Zero-energy scattering off a soft barrier

(a) In three dimensions H = −∇² + V (ħ²/2m = 1), with V = 6 + 12r for r < 1 and V = 0 beyond. The regular zero-energy solution with ℓ = 0 has the radial part 1 − a/r outside. Enclose a.
(b) As in (a), with V = 6 + 12r³ in place of 6 + 12r.
(c) As in (a), with V = 6 + 12r⁴ in place of 6 + 12r.

Bounds are rounded outwards (lower ones down, upper ones up). Gaps and percentages come from the rounded numbers as printed.

(a) Write that part as f. Then f + Kf = 1, where K takes each rⁿ in Vf to (n + 3 − rⁿ⁺²)/((n + 2)(n + 3)). K is positive for the product (f, g) = ∫Vfg r²dr, and a = (1, (1 + K)⁻¹1). The Born terms are mₖ = (1, Kᵏ1).

m₀ = (1, 1) = 2 + 3 = 5. As K ≥ 0, a ≤ 5.

K1 = 7 − r² − r³, so m₁ = (1, K1) = 14 + 21 − 6/5 − 3 − 12/7 = 1018/35. Schwinger's a ≥ 2(1, g) − (g, (1 + K)g) with constant g gives a ≥ m₀²/(m₀ + m₁) = 5²/(1193/35) = 875/1193 > 0.7334.

m₂ = (K1, K1) = 98 + 147 − 84/5 − 42 − 162/7 + 3 + 10/3 + 6/5 = 17912/105. The same step on m₀ − a = (1, K(1 + K)⁻¹1) gives a ≤ m₀ − m₁²/(m₁ + m₂) = 5 − (1018/35)²/(20966/105) < 0.7633.

K²1 = 419/10 − 7r² − 7r³ + 3r⁴/10 + 3r⁵/5 + 2r⁶/7, so m₃ = (K1, K²1) = 2933/5 + 8799/10 − 2727/25 − 2727/10 − 5181/35 + 273/10 + 451/15 + 99/10 − 564/385 − 36/35 − 24/91 = 75165154/75075. With g spanned by 1 and K1, the matrix of 1 + K is M = [[1193/35, 20966/105], [20966/105, 4189154/3575]], and b = (m₀, m₁) gives a ≥ b·M⁻¹b = 875/1193 + (−25628/125265)²/(557818946/268693425) > 0.7536.

So 0.7536 ≤ a ≤ 0.7633, a gap of 1.3% of a itself. Numerically (uncertified) a ≈ 0.75386. On the same scale the lower bounds 0.7334 and 0.7536 miss it by 2.7% and 0.034%, and the upper bounds 5.0000 and 0.7633 by 563% and 1.3%. The partial sums of the Born series Σ(−1)ᵏmₖ are 5.00, −24.1, 147 and −855, and it diverges, since its terms have begun to grow.

(b) m₀ = (1, 1) = 2 + 2 = 4. As K ≥ 0, a ≤ 4.

K1 = 27/5 − r² − 2r⁵/5, so m₁ = (1, K1) = 54/5 − 6/5 + 54/5 − 9/5 − 24/55 = 999/55. Schwinger's a ≥ 2(1, g) − (g, (1 + K)g) with constant g gives a ≥ m₀²/(m₀ + m₁) = 4²/(1219/55) = 880/1219 > 0.7219.

m₂ = (K1, K1) = 1458/25 − 324/25 + 1458/25 + 6/7 − 486/25 + 42/25 − 1296/275 + 264/325 + 3/25 = 2076993/25025. The same step on m₀ − a = (1, K(1 + K)⁻¹1) gives a ≤ m₀ − m₁²/(m₁ + m₂) = 4 − (999/55)²/(2531538/25025) < 0.7387.

So 0.7219 ≤ a ≤ 0.7387, a gap of 2.3% of a itself. Numerically (uncertified) a ≈ 0.73446. On the same scale the lower bound misses it by 1.7%, and the upper bounds 4.0000 and 0.7387 by 445% and 0.58%. The partial sums of the Born series Σ(−1)ᵏmₖ are 4.00, −14.2 and 68.8, and it diverges, since its terms have begun to grow.

(c) m₀ = (1, 1) = 2 + 12/7 = 26/7. As K ≥ 0, a ≤ 26/7 < 3.7143.

K1 = 5 − r² − 2r⁶/7, so m₁ = (1, K1) = 10 − 6/5 + 60/7 − 32/21 − 24/91 = 21272/1365. Schwinger's a ≥ 2(1, g) − (g, (1 + K)g) with constant g gives a ≥ m₀²/(m₀ + m₁) = (26/7)²/(26342/1365) = 65910/92197 > 0.7148.

m₂ = (K1, K1) = 50 − 12 + 306/7 − 320/21 + 108/77 − 240/91 + 24/49 + 48/931 = 3753368/57057. The same step on m₀ − a = (1, K(1 + K)⁻¹1) gives a ≤ m₀ − m₁²/(m₁ + m₂) = 26/7 − (21272/1365)²/(23212688/285285) < 0.7296.

So 0.7148 ≤ a ≤ 0.7296, a gap of 2.0% of a itself. Numerically (uncertified) a ≈ 0.72604. On the same scale the lower bound misses it by 1.5%, and the upper bounds 3.7143 and 0.7296 by 412% and 0.49%. The partial sums of the Born series Σ(−1)ᵏmₖ are 3.71, −11.9 and 53.9, and it diverges, since its terms have begun to grow.